Moments of a positive wave function for a sextic potential in four dimensions

(a) A particle in four dimensions has H = −∇² + V with V = r⁶/4 + r⁴/2 − r² (ħ²/2m = 1). E₀ is its lowest energy with angular momentum ℓ = 1. Enclose E₀ by the method of Handy and Bessis, with no trial state.
(b) As in (a), with V = r⁶/4 + r⁴/2 − 2r².
(c) As in (a), with V = r⁶/4 + r⁴/2 − 4r².

Bounds are rounded outwards (lower ones down, upper ones up). Gaps and percentages come from the rounded numbers as printed.

(a) Writing ψ = rYf(r), with Y a spherical harmonic, makes f a radial function in 6 dimensions, with ∇²f = f″ + 5f′/r and weight r⁵.

The lowest eigenfunction f is positive, so μₙ = (r²ⁿ e^(−r⁴/8 − r²/4), f) are moments of a positive measure; set μ₀ = 1. Moving H onto the test function gives Eμₙ = (H(r²ⁿ e^(−r⁴/8 − r²/4)), f), which fixes each next moment.

Eμ₀ = 3μ₀ + 11μ₁/4 gives μ₁ = (4E − 12)/11. Now μ₁ ≥ 0, that is E ≥ 3.

Eμ₁ = −12μ₀ + 5μ₁ + 19μ₂/4 gives μ₂ = (16E² − 128E + 768)/209. By Cauchy–Schwarz, μ₀μ₂ − μ₁² ≥ 0, that is −8E² + 26E + 357 ≥ 0. Its real zeros are near −5.25 and 8.5000. It is negative for E ≥ 8.51, so E₀ < 8.51.

Eμ₂ = −32μ₁ + 7μ₂ + 27μ₃/4 gives μ₃ = (64E³ − 960E² + 16384E − 50688)/5643. By Cauchy–Schwarz, μ₁μ₃ − μ₂² ≥ 0, that is −8E⁴ + 90E³ + 1399E² − 8904E − 17064 ≥ 0. Its real zeros are near −11.3, −1.57, 6.9362 and 17.2. It is negative on [3, 6.93], so E₀ > 6.93.

So 6.93 ≤ E₀ ≤ 8.51, a gap of 20% of the height above the bottom of the well (7.98). Numerically (uncertified) E₀ ≈ 7.610. On the same scale the lower bounds 3.00 and 6.93 miss it by 58% and 8.5%, and the upper by 11%.

(b) Eμ₀ = 3μ₀ + 7μ₁/4 gives μ₁ = (4E − 12)/7. Now μ₁ ≥ 0, that is E ≥ 3.

Eμ₁ = −12μ₀ + 5μ₁ + 15μ₂/4 gives μ₂ = (16E² − 128E + 576)/105. By Cauchy–Schwarz, μ₀μ₂ − μ₁² ≥ 0, that is −8E² + 34E + 117 ≥ 0. Its real zeros are near −2.25 and 6.5000. It is negative for E ≥ 6.51, so E₀ < 6.51.

Eμ₂ = −32μ₁ + 7μ₂ + 23μ₃/4 gives μ₃ = (64E³ − 960E² + 13568E − 39168)/2415. By Cauchy–Schwarz, μ₁μ₃ − μ₂² ≥ 0, that is −8E⁴ + 98E³ + 727E² − 5472E − 2268 ≥ 0. Its real zeros are near −8.26, −0.395, 5.7208 and 15.2. It is negative on [3, 5.72], so E₀ > 5.72.

Eμ₃ = −60μ₂ + 9μ₃ + 31μ₄/4 gives μ₄ = (256E⁴ − 6144E³ + 177152E² − 1351680E + 4589568)/74865. By Cauchy–Schwarz, μ₂μ₄ − μ₃² ≥ 0, that is −8E⁶ + 194E⁵ + 1041E⁴ − 33536E³ − 5584E² + 373536E + 3233520 ≥ 0. Its real zeros are near −12.4, 6.3279, 14.2 and 21.4. It is negative on [6.33, 6.51], so E₀ < 6.33.

So 5.72 ≤ E₀ ≤ 6.33, a gap of 8.4% of the height above the bottom of the well (7.30). Numerically (uncertified) E₀ ≈ 6.040. On the same scale the lower bounds 3.00 and 5.72 miss it by 42% and 4.4%, and the upper bounds 6.51 and 6.33 by 6.4% and 4.0%.

(c) Eμ₀ = 3μ₀ − μ₁/4 gives μ₁ = 12 − 4E. Now μ₁ ≥ 0, that is E ≤ 3.

Eμ₁ = −12μ₀ + 5μ₁ + 7μ₂/4 gives μ₂ = (−16E² + 128E − 192)/7. By Cauchy–Schwarz, μ₀μ₂ − μ₁² ≥ 0, that is −8E² + 50E − 75 ≥ 0. Its real zeros are near 2.50000 and 3.75. It is negative for E ≤ 2.499, so E₀ > 2.499.

Eμ₂ = −32μ₁ + 7μ₂ + 15μ₃/4 gives μ₃ = (−64E³ + 960E² − 7936E + 16128)/105. By Cauchy–Schwarz, μ₁μ₃ − μ₂² ≥ 0, that is −8E⁴ + 114E³ − 137E² − 1488E + 3132 ≥ 0. Its real zeros are near −3.61, 2.54752, 3.65 and 11.7. It is negative on [2.548, 3], so E₀ < 2.548.

Eμ₃ = −60μ₂ + 9μ₃ + 23μ₄/4 gives μ₄ = (−256E⁴ + 6144E³ − 123904E² + 811008E − 1271808)/2415. By Cauchy–Schwarz, μ₂μ₄ − μ₃² ≥ 0, that is −8E⁶ + 210E⁵ − 559E⁴ − 12768E³ + 14272E² + 271008E − 566352 ≥ 0. Its real zeros are near 2.523520, 3.75, 12.5 and 18.1. It is negative on [2.499, 2.5235], so E₀ > 2.5235.

So 2.5235 ≤ E₀ ≤ 2.5480, a gap of 0.37% of the height above the bottom of the well (6.66). Numerically (uncertified) E₀ ≈ 2.53224. On the same scale the lower bounds 2.4990 and 2.5235 miss it by 0.50% and 0.13%, and the upper bounds 3.0000 and 2.5480 by 7.0% and 0.24%.